Second-order bounds on the occupation of 7b₁ in 1,4-diazabicyclo[2.2.2]octane

1,4-Diazabicyclo[2.2.2]octane, C₆H₁₂N₂, has the SMILES C1CN2CCN1CC2, whose order numbers its heavy atoms. The conformer taken has these (x, y, z) in Å and their images under x → −x and y → −y: C1 (1.20, −0.78, 0.69), N3 (0, 1.29, 0), C7 (0, −0.78, −1.38), H on C1 (1.20, −1.19, 1.71), H on C1 (2.08, −1.19, 0.18), H on C7 (−0.88, −1.19, −1.89). Ĥ is the Coulomb Hamiltonian of 10 electrons (52 more are frozen) in 9 orbitals: 4a₂² 8b₂² 5a₂² 9b₂² 11a₁² of Hartree–Fock (RHF) in 6-31G, and the span of their 4 most occupied MP2 natural virtuals. Its rounded integrals define a finite-basis problem, not the continuum one. Energies are in Eh, with totals counted from E(RHF) = −342.885 Eh. The Fock levels are 4a₂ −0.466 (53% on H), 8b₂ −0.449, 5a₂ −0.449, 9b₂ −0.416, 11a₁ −0.309, 7b₁ 0.605, 12a₁ 0.607, 10b₂ 0.823 and 13a₁ 0.927. Percentages are uncertified weights of orbitals on atoms (all H together) and, below, of vectors in excitations i → a of the RHF determinant (only the largest are listed).

ψ is the lowest of 1374 ¹A₁ states (in C₂v), and A is the occupation of 7b₁, the number of electrons in that orbital. Operators are projected on these states. Enclose ⟨A⟩ in ψ with a width quadratic in the error of the trial states φ: configuration interaction truncated by excitation rank. A sharp floor under the second level may be used. Bounds are rounded outwards. Widths are taken from the printed bounds; other table entries, intermediate steps and diagnostics use unrounded values.

As exceptions, shares of the width and ratios quoted in the text come from the printed numbers. The bound s on the sine of φ's angle to ψ is rounded up.

The one-electron matrix of A has the rounded eigenvalues 0 (×8), 1. Filling the unrounded ones from either end with 5 pairs gives A₋ = 0 ≤ A ≤ A₊ = 2. The second ¹A₁ level (98% 11a₁ → 12a₁), rounded down, is β = 0.581. A verified Cholesky factorization of Ĥ − β plus a rank-one term proves that only ψ lies below it (this step needs the whole matrix, and is not timed below). Let E and a be the means in φ, r = (Ĥ − E)φ, σ = ‖r‖ and f = (A − a)φ. By Temple and Eckart, the sine of φ's angle to ψ is at most s = σ/√(σ² + (β − E)²).

For x ⊥ φ, subtracting [Ĥ, |x⟩⟨φ| − |φ⟩⟨x|] from A leaves ⟨A⟩ unchanged since ψ is an eigenstate (the hypervirial theorem). In φ, the mean becomes a′ = a − 2⟨r, x⟩ and the spread ρ = ‖f − Kx‖, where K is Ĥ − E projected off φ. Splitting ψ along and across φ then puts ⟨A⟩ between a′ ∓ 2sρ + s²(A∓ − a′ ∓ 2σ‖x‖), and solving Kx ≈ f removes the term linear in s.

CISDT has E = −0.0249 and σ = 0.03071, so s = 0.03071/√(0.03071² + 0.6059²) ≈ 0.0507. It has a = 0.00330, ‖f‖ = 0.06583 and ⟨r, f⟩ = 0. On f, K has mean 1.8361 and root mean square 1.8672, so the best multiple is x = (1.8361/1.8672²) f = 0.527 f, with ρ = 0.06583×√(1 − (1.8361/1.8672)²) ≈ 0.0120. With x minimizing ρ among m vectors f, Kf, …:
m | ms | ρ | ‖x‖ | a′ | 2sρ | lower | upper
0 | – | 0.0658 | 0 | 0.00330 | 0.00666 | A₋ | 0.016
1 | 6 | 0.0120 | 0.0347 | 0.00330 | 0.00121 | 0.0020 | 0.0097
2 | 10 | 0.00426 | 0.0366 | 0.00341 | 0.000432 | 0.0029 | 0.0090
4 | 16 | 0.000641 | 0.0372 | 0.00338 | 6.48×10⁻⁵ | 0.0033 | 0.0086
8 | 24 | 4.04×10⁻⁵ | 0.0372 | 0.00339 | 4.09×10⁻⁶ | 0.0033 | 0.0086
16 | 35 | 2.42×10⁻⁷ | 0.0372 | 0.00339 | 2.45×10⁻⁸ | 0.0033 | 0.0086

At m = 4 the bounds are 0.00338 − 6.48×10⁻⁵ − 0.00256×(0.003 + 0.0023) and 0.00338 + 6.48×10⁻⁵ + 0.00256×(1.997 + 0.0023). The two terms in ρ are then 2.4% of the width. The last x is 31% 5a₂² → 7b₁², 18% 5a₂ 11a₁ → 7b₁ 10b₂ and 17% 5a₂ 9b₂ → 7b₁ 13a₁, and its largest contributions to a′ − a are 1.5×10⁻⁵ (8b₂ 5a₂ 9b₂ 11a₁ → 7b₁ 12a₁ 10b₂ 13a₁), 1.4×10⁻⁵ (5a₂² 9b₂ 11a₁ → 7b₁² 10b₂ 13a₁) and 7.2×10⁻⁶ (5a₂ 9b₂² 11a₁ → 7b₁ 10b₂ 13a₁²).

Diagonalization gives 0.0034350, from which these errors are counted. Each row uses the first m within 15% of its best width, and the last column divides its width by 0.00343, the distance from RHF's 0 to the uncertified true 0.00343 (A₋ or A₊ marks a bound no better than that):
φ | dimension | σ | s | error of a | of the last a′ | width at m = 0 | m used | lower | upper | relative width
RHF | 1 | 0.220 | 0.355 | −0.0034 | −0.0034 | 0.26 | 0 | A₋ | 0.26 | 76
CISD | 70 | 0.0322 | 0.0530 | −0.00017 | −5.9×10⁻⁵ | 0.016 | 4 | 0.0032 | 0.0091 | 1.7
CISDT | 276 | 0.0307 | 0.0507 | −0.00014 | −4.9×10⁻⁵ | 0.016 | 4 | 0.0033 | 0.0086 | 1.5
CISDTQ | 724 | 0.00260 | 0.00429 | −1.7×10⁻⁶ | −3.5×10⁻⁷ | 0.0013 | 8 | 0.003434 | 0.003472 | 0.011
CISDTQ5 | 1118 | 0.00235 | 0.00388 | −1.1×10⁻⁶ | −2.4×10⁻⁷ | 0.0011 | 8 | 0.003434 | 0.003465 | 0.0090
CISDTQ56 | 1331 | 7.35×10⁻⁵ | 0.000122 | <10⁻⁸ | <10⁻⁸ | 3.4×10⁻⁵ | 16 | 0.0034349 | 0.0034351 | 5.8×10⁻⁵

For RHF the commutator gains less than 15%. From CISD to CISDTQ56, s falls 430-fold, the plain width 470-fold and the corrected one 30000-fold. The largest changes of occupation from RHF are 9b₂ −0.011, 11a₁ −0.009, 7b₁ +0.003, 10b₂ +0.010 and 13a₁ +0.009 (uncertified).